Weighted clusters for the SU(4) Heisenberg model on the ruby lattice, J = (1, 1)

SU(4) spins, each with four colours, sit on the infinite ruby lattice (3.4.6.4). Its 2D cell has six sites (A1 to A6), and A4(0,1) is A4 shifted by (0,1) cells. Each cell's twelve bonds form two symmetry classes:
class 1, J₁ = 1: A1–A3, A1–A6, A2–A4, A2–A5, A3–A6, A4–A5 (making triangles)
class 2, J₂ = 1: A1–A2, A1–A4(0,1), A2–A3(−1,0), A3–A5(0,1), A4–A6(−1,0), A5–A6 (making hexagons)
H = Σ J Pᵢⱼ counts each bond once. Pᵢⱼ swaps two sites' colours. Bound the ground-state energy per site, e.

Bounds are rounded outwards (lower ones down, upper ones up). Unless stated otherwise, gaps and percentages come from the printed numbers.

Let p₁, p₂ be the means of ⟨P⟩ over each class. Then e = p₁ + p₂. The contents of Young diagrams with at most four rows show 2p₁ + 2p₂ ≥ −3 on a four-arm star (A1, A2, A3, A6, A4(0,1)). Multiplying by 0.5 gives e ≥ −1.5000.

Any state bounds e from above. These repeat a unit along the given cell vectors, perhaps with commuting or disjoint gates on top, so that interval arithmetic can evaluate them on the infinite lattice.
optimized unit | repeated by | e ≤
six unentangled spins | (1,0) (0,1) | 10⁻⁶
two 6-site clusters | (1,0) (1,−2) | −0.8595
two 6-site clusters joined by four 2-site gates | (1,0) (1,−2) | −0.8914

For Anderson's cluster bound, spread one cell's total couplings, 6 for p₁ and 6 for p₂, over the matching terms in a cluster, to make an operator W. Averaged over its symmetry copies, ⟨W⟩ = 6e in the ground state, so e ≥ λ/6 for its lowest eigenvalue λ. The weights can be tuned, and other terms added with weights that cancel over equivalent places, since neither changes that average. These are four of 28 clusters tried with tuned weights, each the best trade-off of bound and simplicity in its size range, except III, picked as a weaker contrast:
I, a square with two of its six neighbours: A1, A2, A5, A6, A3, A4
II, A1 with two of its four neighbours and five further sites: A1, A3, A6, A2(1,0), A4(1,0), A5(1,0), A5, A5(0,1)
III, a square with four of its six neighbours: A1, A2, A5, A6, A3(−1,0), A3(0,−1), A4(1,0), A4(0,1)
IV, A1 with its four neighbours and five further sites: A1, A3, A6, A2(1,0), A4(1,0), A5(1,0), A2, A4(0,1), A5, A5(0,1)

The table has certified lower bounds on e, with the number of free weights in brackets. The gap is from a row's best bound to the best trial state's energy, relative to 1.3914, that state's depth below the infinite-temperature energy 0.5.
cluster | sites | bonds by class | equal weights | tuned weights | added pair terms | added three-site terms | gap | seconds
I | 6 | 6+2 | −1.3792 | −1.3674 (1) | none free | none free | 34% | 0.2
II | 8 | 6+4 | −1.4491 | −1.2692 (4) | −1.2450 (7) | −1.2021 (17) | 22% | 1
III | 8 | 2+6 | −1.6243 | −1.5235 (1) | none free | none free | 45% | 0.5
IV | 10 | 8+6 | −1.3192 | −1.1680 (6) | −1.1661 (15) | not run | 20% | 8
On IV, tuned weights close 35% of the gap from −1.3192 and added pair terms 0.44%. The 6 sites of I beat the 8 of III by 0.1561.

Number the sites of IV from 1 to 10. Each row's terms share its weight evenly.
for | terms | equal weight | mean in a ground state of that W | tuned weight
p₁ | 1–2, 1–3 | 1.5 | −0.415 | 3.11
p₁ | 2–3 | 0.75 | −0.086 | 1.81
p₁ | 4–5 | 0.75 | −0.855 | 0.35
p₁ | 4–6, 5–6 | 1.5 | −0.915 | 0.29
p₁ | 7–9, 8–10 | 1.5 | −0.899 | 0.44
p₂ | 1–7, 1–8 | 2 | −0.665 | 1.86
p₂ | 2–4, 3–5 | 2 | −0.436 | 2.26
p₂ | 2–10, 3–9 | 2 | −0.833 | 1.88
Equal weights let p₁ be −0.915 on 4–6 but −0.086 on the equivalent 2–3. Tuning gives these two terms the weights 0.15 and 1.8, and both means become −0.694 in a mixture of the tuned W's lowest states. For the Young diagrams [3,3,2,2], [4,2,2,2], [3,3,3,1], [4,3,2,1], [5,2,2,1], W's lowest levels are −7.0081, −6.9722, −6.9601, −6.8633, −6.6772, and no other sector goes below the least of them. With these rounded weights, interval Cholesky factorization proves W ≥ −7.0082, so e ≥ −1.1681. The table's −1.1680 comes from a separate certificate, with the weights tuned to seven decimals.

That optimum still tells apart operators that the lattice makes equivalent. Added terms equalize the sets (a) and (b) in turn, each the best of up to four tried, using five of the nine further free weights.
set | added terms | mean just before its turn | weight
(a) | P on 1–9, 1–10 | −0.096 | −0.12
(a) | P on 2–5, 3–4 | 0.025 | 0.17
(a) | P on 2–8, 3–7 | −0.067 | −0.05
(b) | P on 1–4, 1–5 | 0.272 | −0.14
(b) | P on 2–6, 3–6 | 0.296 | 0.11
(b) | P on 2–7, 3–8 | 0.294 | 0.03
(b) | P on 2–9, 3–10 | 0.284 | 0
The eight earlier weights are now 3.2, 1.67, 0.26, 0.32, 0.55, 1.82, 2.14, 2.04. With this rounding, W ≥ −6.9973, so e ≥ −1.1663, a gain of 0.0018. With unrounded weights, the two steps bring 84% and 16% of the gain. The table's −1.1661 comes from a separate certificate, with all 15 free weights tuned to seven decimals.

The best lower bound is the table's entry for IV with added pair terms, whose certificate isn't printed. So −1.1661 ≤ e ≤ −0.8914, which is 0.8914 to 1.1661 below the unentangled state's 0.
uncertified mean | optimum of cluster IV | best trial state | difference × coefficient in e
p₁ | −0.6887 | −0.8911 | −0.2024
p₂ | −0.4774 | −0.0003 | 0.4771
The last column adds up to 0.2747, which is cluster IV's gap.

Retuning cluster II, without added terms, at other values of J₂ gives these bounds, beside its uncertified means:
J₂ | e ≥ | p₁ | p₂
0.25 | −1.0041 | −0.98 | −0.11
0.5 | −1.0549 | −0.91 | −0.29
0.75 | −1.1456 | −0.83 | −0.43
1.25 | −1.4264 | −0.52 | −0.72
1.5 | −1.6221 | −0.34 | −0.86
2 | −2.0745 | −0.20 | −0.94
Used as a trial state at another J₂, the original ground state has energy e + (p₂)(J₂ − 1), which can't be below that row's bound. Since e ≤ −0.8914, J₂ = 0.25 gives p₂ ≤ (−1.0041 + 0.8914)/(−0.75) ≤ 0.151.